Ground-state bootstrap of a loop of three Josephson junctions

Superconducting islands 1 and 2 and the ground, 0, are joined by the junctions 1–0, 1–2 (area 2) and 2–0 (area 0.75). A junction of the default area, 1, has capacitance C and Josephson energy 4, in units of e²/2C. A further capacitance C joins 1–2. H = 4nᵀc⁻¹n + V, where c is the capacitance matrix in units of C, nⱼ = −i ∂/∂φⱼ counts Cooper pairs, with no cut-off, and
  V = −4 cos φ₁ − 3 cos φ₂ − 8 cos(φ₁ − φ₂).
Bound the ground energy E₀ on both sides.

Bounds, including derived ones, are rounded outwards (lower ones down, upper ones up). Gaps and growth factors come from the printed numbers.

Here c = [4, −3; −3, 3.75], so the charging energy is (15n₁² + 24n₁n₂ + 16n₂²)/6. The ground state is invariant under (φ₁, φ₂) → (−φ₁, −φ₂). For an angle θ, write i[H, θ] = 2κm with [θ, m] = i, and V′ = i[m, V]. The stationarity of m sin tθ is the recursion 2κt⟨m cos tθ m⟩ = ⟨V′ sin tθ⟩ − ½κt³⟨cos tθ⟩. For instance, at t = 1:
  θ = φ₁: κ = 2.5, m = n₁ + 0.8n₂, V′ = 4 sin φ₁ + 2.4 sin φ₂ + 1.6 sin(φ₁ − φ₂)
    ⟨m cos θ m⟩ = 0.4 − 0.25⟨cos φ₁⟩ + 0.16⟨cos φ₂⟩ − 0.4⟨cos 2φ₁⟩ − 0.24⟨cos(φ₁ + φ₂)⟩ + 0.24⟨cos(φ₁ − φ₂)⟩ − 0.16⟨cos(2φ₁ − φ₂)⟩
  θ = φ₁ − φ₂: κ = 7/6, m = (3n₁ − 4n₂)/7, V′ = (12 sin φ₁ − 12 sin φ₂ + 56 sin(φ₁ − φ₂))/7
    ⟨m cos θ m⟩ = (336 + 72⟨cos φ₁⟩ + 72⟨cos φ₂⟩ − 49⟨cos(φ₁ − φ₂)⟩ − 72⟨cos(2φ₁ − φ₂)⟩ − 72⟨cos(φ₁ − 2φ₂)⟩ − 336⟨cos(2φ₁ − 2φ₂)⟩)/196
  θ = φ₂: κ = 8/3, m = 0.75n₁ + n₂, V′ = 3 sin φ₁ + 3 sin φ₂ − 2 sin(φ₁ − φ₂)
    ⟨m cos θ m⟩ = (9 + 6⟨cos φ₁⟩ − 8⟨cos φ₂⟩ − 9⟨cos(φ₁ + φ₂)⟩ + 9⟨cos(φ₁ − φ₂)⟩ − 9⟨cos 2φ₂⟩ − 6⟨cos(φ₁ − 2φ₂)⟩)/32

For a real periodic F, H is the local energy ε = (H exp F)/exp F plus a positive form in the operators ∂ⱼ − ∂ⱼF. Take
  F = 0.6 cos φ₁ + 0.5 cos φ₂ + 1.7 cos(φ₁ − φ₂)
  ∂₁F = −0.6 sin φ₁ − 1.7 sin(φ₁ − φ₂)
  ∂₂F = −0.5 sin φ₂ + 1.7 sin(φ₁ − φ₂)
  ε = (−2963 − 3680 cos φ₁ − 2612 cos φ₂ + 540 cos 2φ₁ + 720 cos(φ₁ + φ₂) − 7940 cos(φ₁ − φ₂) + 400 cos 2φ₂ + 612 cos(2φ₁ − φ₂) + 680 cos(φ₁ − 2φ₂) + 2023 cos(2φ₁ − 2φ₂))/1200
A sum of squares proves ε ≥ −10.57, so E₀ ≥ −10.57. With more harmonics,
  F = 0.71 cos φ₁ + 0.82 cos φ₂ − 0.08 cos(φ₁ + φ₂) + 1.99 cos(φ₁ − φ₂) − 0.09 cos(φ₁ − 2φ₂) − 0.06 cos(2φ₁ − 2φ₂)
  ε = (−467445 − 363184 cos φ₁ − 112300 cos φ₂ + 78799 cos 2φ₁ + 51728 cos(φ₁ + φ₂) − 758176 cos(φ₁ − φ₂) + 92898 cos 2φ₂ − 30672 cos(2φ₁ + φ₂) + 88470 cos(2φ₁ − φ₂) − 36736 cos(φ₁ + 2φ₂) + 79856 cos(φ₁ − 2φ₂) + 4176 cos 3φ₂ − 192 cos(3φ₁ − φ₂) + 3520 cos(2φ₁ + 2φ₂) + 255109 cos(2φ₁ − 2φ₂) − 29328 cos(φ₁ − 3φ₂) − 5112 cos(3φ₁ − 2φ₂) − 47274 cos(2φ₁ − 3φ₂) − 33432 cos(3φ₁ − 3φ₂) + 2511 cos(2φ₁ − 4φ₂) + 2376 cos(3φ₁ − 4φ₂) + 1008 cos(4φ₁ − 4φ₂))/120000
Now ε ≥ −10.22, so E₀ ≥ −10.22.

At level L, an operator O combines products of up to L of V's exponentials, and of up to L − 1 with one nⱼ. Every state has ⟨O†O⟩ ≥ 0, and the ground state is stationary and has ⟨O†[H, O]⟩ ≥ 0 too. The least and greatest ⟨H⟩ that they allow bound E₀, by exactly checked semidefinite duals. The gap is from the lower bound to the best trial energy, relative to the zero-point energy, E₀ − min V ≈ 4.95.

L | operators | lower, from ⟨O†O⟩ alone | lower | upper | gap | seconds
1 | 9 | −10.45 | −10.39 | none | 0.068 | 0.06
2 | 33 | −10.078 | −10.0602 | −9.12 | 0.0011 | 0.3
3 | 75 | −10.0590 | −10.054798 | −10.001 | 1.6×10⁻⁵ | 4

Trial states give E₀ ≤ −7.87 (a product state) and E₀ ≤ −10.054720 (all |nⱼ| ≤ 15). With constraints left out at level 2:

restriction | lower | distance from the best trial energy grows by
no exponential multiplies an nⱼ | −10.126 | ×13
no product of two exponentials | −10.089 | ×6.3
no new operator uses φ₁ | −10.066 | ×2.1
no new operator uses φ₁ − φ₂ | −10.071 | ×3.0
no new operator uses φ₂ | −10.0632 | ×1.5

The constraints bound other means too. The last two columns are uncertified.

mean of | certified at level 2, with ⟨H⟩ ≤ the trial energy | an optimum of ⟨O†O⟩ ≥ 0 at level 1 | product state
cos φ₁ | [0.7725, 0.7773] | 0.78 | 0.83
cos(φ₁ − φ₂) | [0.87515, 0.87613] | 0.88 | 0.67
cos φ₂ | [0.7575, 0.7622] | 0.76 | 0.81
n₁² | [1.1175, 1.1242] | 0.98 | 0.66
n₁n₂ | [−0.8136, −0.8084] | −0.73 | 0 within 10⁻⁴
n₂² | [1.0378, 1.0435] | 0.91 | 0.60

O = −0.1 sin φ₁ + 0.1 sin φ₂ − sin(φ₁ − φ₂) has zero mean, ⟨O[H, O]⟩ ≤ 1.096 and ⟨O²⟩ ≥ 0.242, so E₁ − E₀ ≤ 4.529 (diagonalization gives 4.394). With a flux phase of π/2 on junction 1–2 instead, level 2 and a trial state put E₀ in [−8.7713, −8.7681], higher by at least 1.28. With a flux phase of π on junction 1–2 instead, level 2 and a trial state put E₀ in [−6.3761, −6.3740], higher by at least 3.67. The harmonic approximation min V + ½Σω, with min V ≈ −15 and ω ≈ 4.76, 5.66, gives −9.79, which is provably too high.